Ground-state bootstrap of coupled anharmonic modes

On the whole of ℝ², with ħ = 1, H = ½(p_x² + p_y²) + V and
  V = 2x² + x⁴ + 0.25y⁴ + 0.5xy³.
Bound the ground energy E₀ on both sides.

Bounds, including derived ones, are rounded outwards (lower ones down, upper ones up). Widths, growth factors and percentages come from the printed numbers, and keep two significant digits.

The ground state is invariant under (x, y) → (−x, −y). The partial derivatives of V are
  V_x = 4x³ + 0.5y³ + 4x
  V_y = 1.5xy² + y³
Stationarity, ⟨[H, O]⟩ = 0, gives
  O = xp_x: ⟨p_x²⟩ = 4⟨x⁴⟩ + 0.5⟨xy³⟩ + 4⟨x²⟩
  O = yp_y: ⟨p_y²⟩ = 1.5⟨xy³⟩ + ⟨y⁴⟩
  O = xp_y − yp_x: −4⟨x³y⟩ + 1.5⟨x²y²⟩ + ⟨xy³⟩ − 0.5⟨y⁴⟩ − 4⟨xy⟩ = 0
So E₀ = ⟨ε⟩, with ε = 3x⁴ + 1.5xy³ + 0.75y⁴ + 4x².

Every state has ⟨O†O⟩ ≥ 0, and the ground state also has ⟨O†[H, O]⟩ ≥ 0, as O cannot lower its energy. For O = ∂_x + W, with a polynomial W, these are ⟨P⟩ ≥ 0 and ⟨N⟩ ≥ 0, where
  P = xV_x + W² − W_x, N = ½V_xx − 2WV_x + 0.5|∇W|², and likewise in the other variables.

From below:
  O = ∂_x + 2.1x + 0.1y: P₁ = 4x⁴ + 0.5xy³ + 8.41x² + 0.42xy + 0.01y² − 2.1
  O = ∂_y + 0.1x + 0.7y: P₂ = 1.5xy³ + y⁴ + 0.01x² + 0.14xy + 0.49y² − 0.7
  ε − 0.5P₁ − 0.5P₂ = x⁴ + 0.5xy³ + 0.25y⁴ − 0.21x² − 0.28xy − 0.25y² + 1.4
This equals 1.285 + vᵀGv, where the positive pivots of G's Gaussian elimination show that it is a sum of squares:
  v = (y², xy, x², 1), G = [0.25, 0.25, −0.15, −0.125; 0.25, 0.3, 0, −0.14; −0.15, 0, 1, −0.105; −0.125, −0.14, −0.105, 0.115], pivots ≈ 0.25, 0.050, 0.46, 0.0084
Hence E₀ ≥ 1.285.

From above:
  O = ∂_x + 2.8x − 0.02y: N₃ = −22.4x⁴ + 0.16x³y − 2.8xy³ + 0.02y⁴ − 16.4x² + 0.16xy + 5.9202
  O = ∂_y − 0.02x + 1.7y: N₄ = 0.06x²y² − 5.06xy³ − 3.4y⁴ + 1.5xy + 1.5y² + 1.4452
  −ε − 0.22N₃ − 0.35N₄ = 1.928x⁴ − 0.0352x³y − 0.021x²y² + 0.887xy³ + 0.4356y⁴ − 0.392x² − 0.5602xy − 0.525y² − 1.808264
This equals −2.1 + vᵀGv:
  v = (y², xy, x², 1), G = [0.4356, 0.4435, −0.3, −0.2625; 0.4435, 0.579, −0.0176, −0.2801; −0.3, −0.0176, 1.928, −0.196; −0.2625, −0.2801, −0.196, 0.291736], pivots ≈ 0.44, 0.13, 1.1, 0.019
Hence E₀ ≤ 2.1.

Give weight 1 to x and y and weight 2 to each momentum. Both conditions, for all O up to a total weight, and stationarity, for products of two such O, form a semidefinite program in the moments. Its least and greatest ⟨H⟩ bound E₀, and its duals are checked exactly. The width between the bounds is relative to the zero-point energy, E₀ − min V ≈ 1.55.

constraints | free moments | lower | upper | width | seconds
⟨V⟩ with position moments only | 8 | −0.0001 | none | — | 0.01
weight 2, without ⟨O†[H, O]⟩ ≥ 0 | 7 | 1.30 | none | — | 0.01
weight 2 (8 operators) | 7 | 1.30 | 1.95 | 0.42 | 0.03
weight 3 (16 operators) | 15 | 1.5475 | 1.573 | 0.016 | 0.07
weight 4 (30 operators) | 24 | 1.549512 | 1.54982 | 2.0×10⁻⁴ | 0.2
weight 5 (50 operators) | 39 | 1.54952301 | 1.54952354 | 3.4×10⁻⁷ | 0.6
weight 6 (80 operators) | 55 | 1.54952303 | 1.54952305 | 1.3×10⁻⁸ | 2

Trial states give E₀ ≤ 1.563 (Hartree product) and E₀ ≤ 1.54952304 (44 oscillator states a variable). The bootstrap's upper bound passes the first at weight 4.

With constraints left out at weight 4, each bound's distance from the opposite end of the best interval, [1.54952303, 1.54952304], grows by the factor in brackets:

restriction | lower | upper
no product of two momenta | 1.54941 (×10) | 1.54992 (×1.3)
⟨O†[H, O]⟩ ≥ 0 only to weight 3, stationarity kept | 1.5475 (×180) | 1.573 (×79)
⟨O†O⟩ only to weight 3 | 1.5482 (×120) | 1.5561 (×22)
no O of weight 4 acts on x | 1.54913 (×36) | 1.5573 (×26)
no O of weight 4 acts on y | 1.5478 (×160) | 1.567 (×59)

The same constraints bound other means. The further columns are uncertified.

mean of | certified at weight 4 | a loose optimum at weight 2, without ⟨O†[H, O]⟩ ≥ 0 | Hartree product state
x² | [0.20304, 0.20311] | 0.2363 | 0.20
y² | [0.4791, 0.4804] | 0.70 | 0.46
xy | [−0.03469, −0.03462] | −0.038 | 0 within 10⁻⁴
x⁴ | [0.11772, 0.11781] | 0.05995 | 0.11
p_x² | [1.25409, 1.25422] | 1.07 | 1.26

The loose optimum has ⟨x⁴⟩/⟨x²⟩² = 1.07, while the true ratio is in [2.853, 2.858]. The covariance of x and y is in [−0.03469, −0.03462], so they are anticorrelated. A Gaussian with variances 0.2 and 0.44 gives E₀ ≤ 1.5743, above the best upper bound by 1.6% of the zero-point energy.